Squares of differential operators for a position-dependent mass

(a) On the line, with p = −i d/dx, let H = 2px²p + p² + 2x⁴ − x. Enclose E₀, the infimum of ⟨H⟩.
(b) As in (a), with H = 2px²p + p² + 2x⁴ − 2x.
(c) As in (a), with H = 2px²p + p² + 2x⁴ − 3x.

Bounds are rounded outwards (lower ones down, upper ones up). Gaps and percentages come from the rounded numbers as printed.

(a) H is real, so take ψ real. Products are reduced by parts: ∫fψψ′ = −½∫f′ψ².

The squares
  2‖x²ψ + (3/20)ψ′ − (2/5)ψ‖² = ⟨(9/200)p² + 2x⁴ − (8/5)x² − (3/5)x + 8/25⟩
  2‖xψ′‖² = ⟨2px²p⟩
  (191/200)‖ψ′ + (240/191)xψ − (36/191)ψ‖² = ⟨(191/200)p² + (288/191)x² − (432/955)x − 5568/4775⟩
  (88/955)‖xψ + (25/88)ψ‖² = ⟨(88/955)x² + (10/191)x + 125/16808⟩
add up to ⟨H − 369/440⟩, so E₀ ≥ 369/440 > 0.83.

Mixing xψ′ into the squares does better:
  2‖x²ψ + (59/60)xψ′ + (1/4)ψ‖² = ⟨(3481/1800)px²p + 2x⁴ − (49/10)x² − 11/30⟩
  (119/1800)‖xψ′ + (60/119)xψ + (75/119)ψ‖² = ⟨(119/1800)px²p + (2/119)x² − (44/1785)x − 11/714⟩
  ‖ψ′ + (11/5)xψ − (13/60)ψ‖² = ⟨p² + (121/25)x² − (143/150)x − 7751/3600⟩
  (257/5950)‖xψ − (131/514)ψ‖² = ⟨(257/5950)x² − (131/5950)x + 17161/6116600⟩
These add up to ⟨H − 468581/185040⟩, so E₀ ≥ 468581/185040 > 2.53.

The state e^(−11(x − 1/6)²/12) has ⟨px²p⟩ = 335/432, ⟨p²⟩ = 11/12, ⟨x⁴⟩ = 42241/156816 and ⟨x⟩ = 1/6, so E₀ ≤ 335/216 + 11/12 + 42241/78408 − 1/6 = 55663/19602 < 2.84.

So 2.53 ≤ E₀ ≤ 2.84, a gap of 15% of the height above the least value of H's Weyl symbol (2.11). Numerically (uncertified) E₀ ≈ 2.736. On the same scale the lower bounds 0.83 and 2.53 miss it by 90% and 9.8%, and the upper by 4.9%.

(b) The squares
  2‖x²ψ + (1/3)ψ′ − (1/3)ψ‖² = ⟨(2/9)p² + 2x⁴ − (4/3)x² − (4/3)x + 2/9⟩
  2‖xψ′‖² = ⟨2px²p⟩
  (7/9)‖ψ′ + (9/7)xψ − (5/14)ψ‖² = ⟨(7/9)p² + (9/7)x² − (5/7)x − 227/252⟩
  (1/21)‖xψ + (1/2)ψ‖² = ⟨(1/21)x² + (1/21)x + 1/84⟩
add up to ⟨H − 2/3⟩, so E₀ ≥ 2/3 > 0.66.

Mixing xψ′ into the squares does better:
  2‖x²ψ + (31/32)xψ′ + (7/32)ψ‖² = ⟨(961/512)px²p + 2x⁴ − (79/16)x² − 21/64⟩
  (63/512)‖xψ′ + (32/63)xψ + (13/21)ψ‖² = ⟨(63/512)px²p + (2/63)x² − (1/21)x − 13/448⟩
  ‖ψ′ + (35/16)xψ − (7/16)ψ‖² = ⟨p² + (1225/256)x² − (245/128)x − 511/256⟩
  (1945/16128)‖xψ − (309/1945)ψ‖² = ⟨(1945/16128)x² − (103/2688)x + 10609/3485440⟩
These add up to ⟨H − 36569/15560⟩, so E₀ ≥ 36569/15560 > 2.35.

The state e^(−(x − 1/4)²) has ⟨px²p⟩ = 13/16, ⟨p²⟩ = 1, ⟨x⁴⟩ = 73/256 and ⟨x⟩ = 1/4, so E₀ ≤ 13/8 + 1 + 73/128 − 1/2 = 345/128 < 2.70.

So 2.35 ≤ E₀ ≤ 2.70, a gap of 14% of the height above the least value of H's Weyl symbol (2.53). Numerically (uncertified) E₀ ≈ 2.589. On the same scale the lower bounds 0.66 and 2.35 miss it by 76% and 9.4%, and the upper by 4.4%.

(c) The squares
  2‖x²ψ + (1/2)ψ′ − (1/2)ψ‖² = ⟨(1/2)p² + 2x⁴ − 2x² − 2x + 1/2⟩
  2‖xψ′‖² = ⟨2px²p⟩
  (1/2)‖ψ′ + 2xψ − (1/2)ψ‖² = ⟨(1/2)p² + 2x² − x − 7/8⟩
add up to ⟨H − 3/8⟩, so E₀ ≥ 3/8 > 0.37.

Mixing xψ′ into the squares does better:
  2‖x²ψ + xψ′ + (1/4)ψ‖² = ⟨2px²p + 2x⁴ − 5x² − 3/8⟩
  ‖ψ′ + (13/6)xψ − (2/3)ψ‖² = ⟨p² + (169/36)x² − (26/9)x − 31/18⟩
  (11/36)‖xψ − (2/11)ψ‖² = ⟨(11/36)x² − (1/9)x + 1/99⟩
These add up to ⟨H − 551/264⟩, so E₀ ≥ 551/264 > 2.08.

The state e^(−(x − 1/4)²) has ⟨px²p⟩ = 13/16, ⟨p²⟩ = 1, ⟨x⁴⟩ = 73/256 and ⟨x⟩ = 1/4, so E₀ ≤ 13/8 + 1 + 73/128 − 3/4 = 313/128 < 2.45.

So 2.08 ≤ E₀ ≤ 2.45, a gap of 12% of the height above the least value of H's Weyl symbol (2.97). Numerically (uncertified) E₀ ≈ 2.350. On the same scale the lower bounds 0.37 and 2.08 miss it by 67% and 9.1%, and the upper by 3.4%.